Ising model on the hcp lattice, with J₁, J₁′, J₄, J₄′ and h

The infinite hcp lattice consists of the integer points (x, y, z) with x − y ≡ 0 mod 3 for even z and x − y ≡ 1 mod 3 for odd z, with metric R² = x² + xy + y² + 2z². Each site has a spin σ = ±1, and H = Σ J σᵢσⱼ − Σ h σᵢ, counting each pair once, with couplings labelled by symmetry class.

class | R² | example | pairs per site
1 | 3 | (0,0,0) to (1,1,0), Δz = 0 | 3
1′ | 3 | (0,0,0) to (1,0,1), Δz = ±1 | 3
4 | 9 | (0,0,0) to (2,1,1), Δz = ±1 | 6
4′ | 9 | (0,0,0) to (3,0,0), Δz = 0 | 3

Bound the ground-state energy per site, E₀, for (J₁, J₁′, J₄, J₄′, h) = (20, 17, 2, 14, 104), (4, −4, 2, −2, 9), (4, 1, 1, −3, 38), (5, −5, 1, 1, 3) and (−3, 3, −1, 1, 6).

With spatial averages M = ⟨σ⟩ and C = ⟨σᵢσⱼ⟩, the energy per site is E = 3J₁C₁ + 3J₁′C₁′ + 6J₄C₄ + 3J₄′C₄′ − hM. An inequality that holds in every state of a small cluster can be averaged over all the cluster's symmetry images. That makes it a linear constraint on these moments in any configuration, periodic or not. Below, a, b, c, … are the values on a cluster's sites, in order, and brackets give the classes of their pairs. Each step adds a constraint that the last optimum violates, and minimizes E again. The steps were picked from a wider search, with the final certificate known.

For (20, 17, 2, 14, 104), E = −104M + 60C₁ + 51C₁′ + 12C₄ + 42C₄′. Term by term, E ≥ −269 at the moments (M, C₁, C₁′, C₄, C₄′) = (1, −1, −1, −1, −1).
On the pair a (0,0,0), b (1,1,0) [in class 1], L₁ = ⟨(1−a)(1−b)⟩ = 1 − 2M + C₁ ≥ 0. It was −2 at the last optimum; now linear programming gives E ≥ −165 at (0, −1, −1, −1, −1).
On the equilateral triangle a (0,0,0), b (3,0,0), c (0,3,0) [all pairs in class 4′], ⟨(a+b+c)²⟩ = 3 + 6C₄′ ≥ 1, as the sum is odd, so L₂ = 1 + 3C₄′ ≥ 0. It was −2; now E ≥ −137 at (0, −1, −1, −1, −1/3).
On (0,0,0), (1,1,0), (1,0,1) [ab in class 1; ac, bc in 1′], (a+b+c)² ≥ 1 gives L₃ = 1 + C₁ + 2C₁′ ≥ 0. It was −2; now E ≥ −121 at (1, 1, −1, −1, −1/3).
On (0,0,0), (1,0,1) [in class 1′], L₄ = ⟨(1−a)(1−b)⟩ = 1 − 2M + C₁′ ≥ 0. It was −2; now E ≥ −293/3 at (1/3, −1/3, −1/3, −1, −1/3).
On (0,0,0), (−1,2,0), (2,1,1) [ab in 1; ac, bc in 4], (a+b+c)² ≥ 1 gives L₅ = 1 + C₁ + 2C₄ ≥ 0. It was −4/3; now E ≥ −269/3 at (1/3, −1/3, −1/3, −1/3, −1/3).
On the centred triangle a (0,0,0), b (3,0,0), c (1,1,0), d (0,3,0) [ac, bc, cd in 1; ab, ad, bd in 4′], ⟨(a+b+c+d−1)²⟩ = 5 − 8M + 6C₁ + 6C₄′ ≥ 1, so L₆ = 2 − 4M + 3C₁ + 3C₄′ ≥ 0. It was −4/3; now E ≥ −143/2 at (1/4, 0, −1/2, −1/2, −1/3).
On the tetrahedron a (0,0,0), b (0,3,0), c (1,0,1), d (−1,1,1) [cd in 1; ac, ad in 1′; bc, bd in 4; ab in 4′], ⟨(a+b+c+d−1)²⟩ = 5 − 8M + 2C₁ + 4C₁′ + 4C₄ + 2C₄′ ≥ 1, so L₇ = 2 − 4M + C₁ + 2C₁′ + 2C₄ + C₄′ ≥ 0. It was −4/3; now E ≥ −197/3 at (1/3, −1/3, −1/3, 1/9, 1/9).
On the regular tetrahedron a (2,−1,0), b (0,0,0), c (1,1,0), d (1,0,1) [ab, ac, bc in 1; ad, bd, cd in 1′], ⟨(a+b+c+d−1)²⟩ = 5 − 8M + 6C₁ + 6C₁′ ≥ 1, so L₈ = 2 − 4M + 3C₁ + 3C₁′ ≥ 0. It was −4/3; now E ≥ −173/3 at (1/3, 1/9, −1/3, 1/9, −1/3).
The certificate is E + 173/3 = (17/3)L₂ + 4L₄ + (19/3)L₆ + 6L₇ + (35/3)L₈, in which no term is negative. From above, a search of periodic cells suggests σ = −1 only at (0,0,0), (2,2,0), (1,4,0), (4,0,1), (5,1,1), (0,2,1), with periods (0,0,2), (3,3,0), (−3,6,0) (18-site cell). Per cell 24 of 54, 36 of 54, 48 of 108 and 36 of 54 pairs are antiparallel, which matches the optimum, so E₀ = −173/3.
Relative to the ordering energy (a uniformly random configuration’s energy minus this one’s), 173/3, the gap went 366%, 186%, 138%, 110%, 69%, 55%, 24%, 14%, 0, and dropping one constraint reopens it to 7.9% (L₂), 9.2% (L₄), 12% (L₆), 14% (L₇) or 14% (L₈). For general couplings the multipliers are (6J₁′ + 6J₄′ − 2J₁ − 4J₄ − h)/6 on L₂, (h − 4J₁ − 8J₄)/2 on L₄, (2J₁ − 6J₁′ − 2J₄ + h)/6 on L₆, 3J₄ on L₇ and (4J₁ + 6J₁′ − 4J₄ − h)/6 on L₈. Varying J₁′ alone, the proof holds for 34/3 ≤ J₁′ ≤ 70/3. Below 34/3 the structure is beaten by σ = −1 only at (0,0,0), (0,2,1), with periods (0,0,2), (2,2,0), (−2,4,0) (8-site cell, D0₁₉ order), with moments (1/2, 0, 0, 0, 0).

For (4, −4, 2, −2, 9), E = −9M + 12C₁ − 12C₁′ + 12C₄ − 6C₄′. With L₁ to L₈, E ≥ −30 at (0, −1, 1, 0, 1).
On (0,0,0), (0,3,0), (1,0,1) [ac in 1′; bc in 4; ab in 4′], (b+c−a)² ≥ 1 gives L₉ = 1 − C₁′ + C₄ − C₄′ ≥ 0. It was −1; now E ≥ −22 at (0, −1, 1, 1/3, 1/3).
On the sites of L₃, (a+b−c)² ≥ 1 gives L₁₀ = 1 + C₁ − 2C₁′ ≥ 0. It was −2; now E ≥ −87/5 at (1/5, −3/5, 1/5, −1/5, 3/5).
On (0,0,0), (1,1,0), (−1,2,0) [all pairs in class 1], (a+b+c)² ≥ 1 gives L₁₁ = 1 + 3C₁ ≥ 0. It was −4/5; now E ≥ −17 at (1/3, −1/3, 1/3, −1/3, 1/3).
On the sites of L₇, ⟨(b+c+d−a−1)²⟩ = 5 − 4M + 2C₁ − 4C₁′ + 4C₄ − 2C₄′ ≥ 1, so L₁₂ = 2 − 2M + C₁ − 2C₁′ + 2C₄ − C₄′ ≥ 0. It was −2/3; now E ≥ −14 at (0, −1/3, 1/3, −1/3, 1/3).
The certificate is E + 14 = (3/4)L₅ + (3/2)L₉ + (3/4)L₁₀ + 2L₁₁ + (9/2)L₁₂. Take σ = −1 only where y ≡ 0, 1 mod 4 (8-site cell). Per cell 16 of 24, 8 of 24, 32 of 48 and 8 of 24 pairs are antiparallel, which matches the optimum, so E₀ = −14.
Relative to the ordering energy, 14, the gap went 114%, 57%, 24%, 21%, 0, and dropping one constraint reopens it to 7.1% (L₅), 7.1% (L₉), 7.1% (L₁₀), 19% (L₁₁) or 21% (L₁₂). As C₄′ = 1/3 + (1/2)L₅ − L₉ + (1/2)L₁₀ − (1/3)L₁₁, any configuration within ε of E₀ has 1/3 − (2/3)ε ≤ C₄′ ≤ 1/3 + (2/3)ε.

For (4, 1, 1, −3, 38), E = −38M + 12C₁ + 3C₁′ + 6C₄ − 9C₄′. With L₁ to L₁₂, E ≥ −28 at (1/2, 0, 0, 0, 1).
On a (0,0,0), b (1,1,0), c (0,3,0), d (1,0,1), e (−1,1,1), f (0,2,1) [ab, bc, de, df, ef in 1; ad, ae, bd, bf, cf in 1′; af, be in a further class 2, with R² = 6; cd, ce in 4; ac in 4′], ⟨(b+2c+d+e+f−a−2)²⟩ = 13 − 20M + 8C₁ + 4C₁′ + 8C₄ − 4C₄′ ≥ 1, so L₁₃ = 3 − 5M + 2C₁ + C₁′ + 2C₄ − C₄′ ≥ 0. It was −1/2; now E ≥ −138/5 at (3/5, 1/5, 1/5, 1/5, 1).
On a (0,0,0), b (1,1,0), c (−1,2,0), d (0,3,0), e (1,0,1), f (−1,1,1), g (0,2,1) [ab, ac, bc, bd, cd, ef, eg, fg in 1; ae, af, be, bg, cf, cg, dg in 1′; ag, bf, ce in 2; de, df in 4; ad in 4′], ⟨(b+c+2d+e+f+2g−a−4)²⟩ = 29 − 56M + 16C₁ + 16C₁′ + 8C₄ − 4C₄′ ≥ 1, so L₁₄ = 7 − 14M + 4C₁ + 4C₁′ + 2C₄ − C₄′ ≥ 0. It was −2/5; now E ≥ −82/3 at (2/3, 1/3, 1/3, 1/3, 1).
The certificate is E + 82/3 = (28/3)L₁ + 5L₄ + (14/3)L₉ + (2/3)L₁₄ + (11/3)(1 − C₄′). Take σ = −1 only where 2x + 3z ≡ 1 mod 6 (6-site cell). Per cell 6 of 18, 6 of 18, 12 of 36 and 0 of 18 pairs are antiparallel, which matches the optimum, so E₀ = −82/3.
Relative to the ordering energy, 82/3, the gap went 2.4%, 0.98%, 0, and dropping one constraint reopens it to 8.5% (L₁), 6.1% (L₄) or 0.98% (L₁₄). Dropping just L₉ costs nothing. The simpler choice of σ = +1 everywhere has moments (1, 1, 1, 1, 1), so the certificate's nonzero term is L₁₄ = 2, and it lies (2/3)·2 = 4/3 above the lower bound.

For (5, −5, 1, 1, 3), E = −3M + 15C₁ − 15C₁′ + 6C₄ + 3C₄′. With L₁ to L₁₄, E ≥ −13 at (0, −1/3, 1/3, −1/3, −1/3).
On a (2,−1,0), b (0,0,0), c (3,0,0), d (1,1,0), e (2,2,0), f (0,3,0), g (1,0,1), add these lines, whose means follow the arrows:
  −(c + e + f + g) → −4M
  ab + ac + ad + bd + cd + ce + ef → 7C₁
  −(ag + bg + dg) → −3C₁′
  eg + fg → 2C₄
  bc + cf → 2C₄′
Over 2⁷ states the least sum is −4, so L₁₅ = 4 − 4M + 7C₁ − 3C₁′ + 2C₄ + 2C₄′ ≥ 0. It was −2/3; now E ≥ −25/2 at (−1/6, −1/3, 1/3, −1/3, −1/3).
On a (0,0,0), b (1,1,0), c (−1,2,0), d (0,3,0), e (1,0,1), f (−1,1,1), g (2,1,1), k (0,2,1), add:
  6(cd + eg) + 4(ab + ac + ef + fk) + bc + ek − (bd + gk) → 28C₁
  −4(ae + af + bk + cf) − 5(bg + dk) − 7(be + ck) → −40C₁′
  2(cg + de) → 4C₄
  4(ad + fg) → 8C₄′
  6dg + 2ce − 4(ak + bf) → 0, in class 2
Over 2⁸ states the least sum is −24, so L₁₆ = 6 + 7C₁ − 10C₁′ + C₄ + 2C₄′ ≥ 0. It was −2/3; now E ≥ −12 at (1/7, −1/7, 3/7, −3/7, −1/7).
The certificate is E + 12 = (15/8)L₅ + (21/8)L₁₀ + (3/4)L₁₅ + (3/4)L₁₆. Take σ = −1 only where 2x − 4y + 7z ≡ 0, 1, 2, 3, 6, 11 mod 14 (14-site cell). Per cell 24 of 42, 12 of 42, 60 of 84 and 24 of 42 pairs are antiparallel, which matches the optimum, so E₀ = −12.
Relative to the ordering energy, 12, the gap went 8.3%, 4.2%, 0, and dropping one constraint reopens it to 16% (L₅), 1.4% (L₁₀), 5.2% (L₁₅) or 4.2% (L₁₆). The simpler choice of σ = −1 only where y ≡ 0, 1 mod 4 (8-site cell) has moments (0, −1/3, 1/3, −1/3, 1/3), so the certificate's nonzero terms are L₁₅ = 2/3 and L₁₆ = 2/3, and it lies (3/4)·(2/3) + (3/4)·(2/3) = 1 above the lower bound.

For (−3, 3, −1, 1, 6), E = −6M − 9C₁ + 9C₁′ − 6C₄ + 3C₄′. With L₁ to L₁₆, E ≥ −25 at (0, 1, −1, 1, −1/3).
On (0,0,0), (1,1,0), (0,−1,1) [ab in 1; ac in 1′; bc in 4], (a−b+c)² ≥ 1 gives L₁₇ = 1 − C₁ + C₁′ − C₄ ≥ 0. It was −2; now E ≥ −13 at (1, 1, 1, 1, −1/3).
On (0,0,0), (3,0,0) [in class 4′], L₁₈ = ⟨(1−a)(1−b)⟩ = 1 − 2M + C₄′ ≥ 0. It was −4/3, but (1/3, 1, −1/3, −1/3, −1/3) still reaches −13.
On (0,0,0), (3,0,0), (1,1,0) [ac, bc in 1; ab in 4′], (a+b−c)² ≥ 1 gives L₁₉ = 1 − 2C₁ + C₄′ ≥ 0. It was −4/3; now E ≥ −11 at (1/3, 1/3, −1/3, 1/3, −1/3).
On a cluster of 14 sites, optimized weights (not listed), checked on all 2¹⁴ states, give L₂₀ = 23 − 21M − 24C₁ + 10C₁′ − C₄ + 25C₄′ ≥ 0. It was −4; now E ≥ −393/37 at (5/37, 17/37, −27/37, −7/37, −3/37).
On a (1,0,−1), b (3,−3,0), c (1,−2,0), d (4,−2,0), e (−1,−1,0), f (2,−1,0), g (0,0,0), k (3,0,0), l (−2,1,0), m (1,1,0), o (−1,2,0), p (2,2,0), r (0,3,0), s (1,0,1), add:
  2(c + k + o) − 2(b + d + e + l + p + r) − 6(a + f + g + m + s) → −36M
  −3(bc + ce + dk + kp + lo + or) − 5(cf + cg + fk + go + km + mo) → −48C₁
  4(af + ag + am + fs + gs + ms) → 24C₁′
  ab + ad + ae + al + ap + ar + bs + ds + es + ls + ps + rs → 12C₄
  6(cm + fo + gk) + 3(bg + dm + ef + fp + gr + lm) + 2(bk + cd + cl + eo + kr + op) → 48C₄′
  2(be + dp + lr) − 2(ck + co + ko) → 0, in a further class 6, with R² = 12
Over 2¹⁴ states the least sum is −48, so L₂₁ = 4 − 3M − 4C₁ + 2C₁′ + C₄ + 4C₄′ ≥ 0. It was −8/37; now E ≥ −53/5 at (1/5, 7/15, −3/5, −1/15, −1/15).
The certificate is E + 53/5 = (9/5)L₄ + 6L₁₇ + (1/10)L₁₉ + (1/10)L₂₀ + (1/10)L₂₁. Take σ = −1 only where 2x − 2y + 5z ≡ 0, 3, 4, 9 mod 10 (10-site cell). Per cell 8 of 30, 24 of 30, 32 of 60 and 16 of 30 pairs are antiparallel, which matches the optimum, so E₀ = −53/5.
Relative to the ordering energy, 53/5, the gap went 136%, 23%, 23%, 3.8%, 0.20%, 0, and dropping one constraint reopens it to 7.9% (L₄), 98% (L₁₇), 0.52% (L₁₉), 3.8% (L₂₀) or 0.20% (L₂₁). As M = 1/5 − (3/5)L₄ + (1/3)L₁₇ − (11/30)L₁₉ − (1/30)L₂₀ + (3/10)L₂₁, any configuration within ε of E₀ has 1/5 − (11/3)ε ≤ M ≤ 1/5 + 3ε.

The searches whose results were kept took 5 s.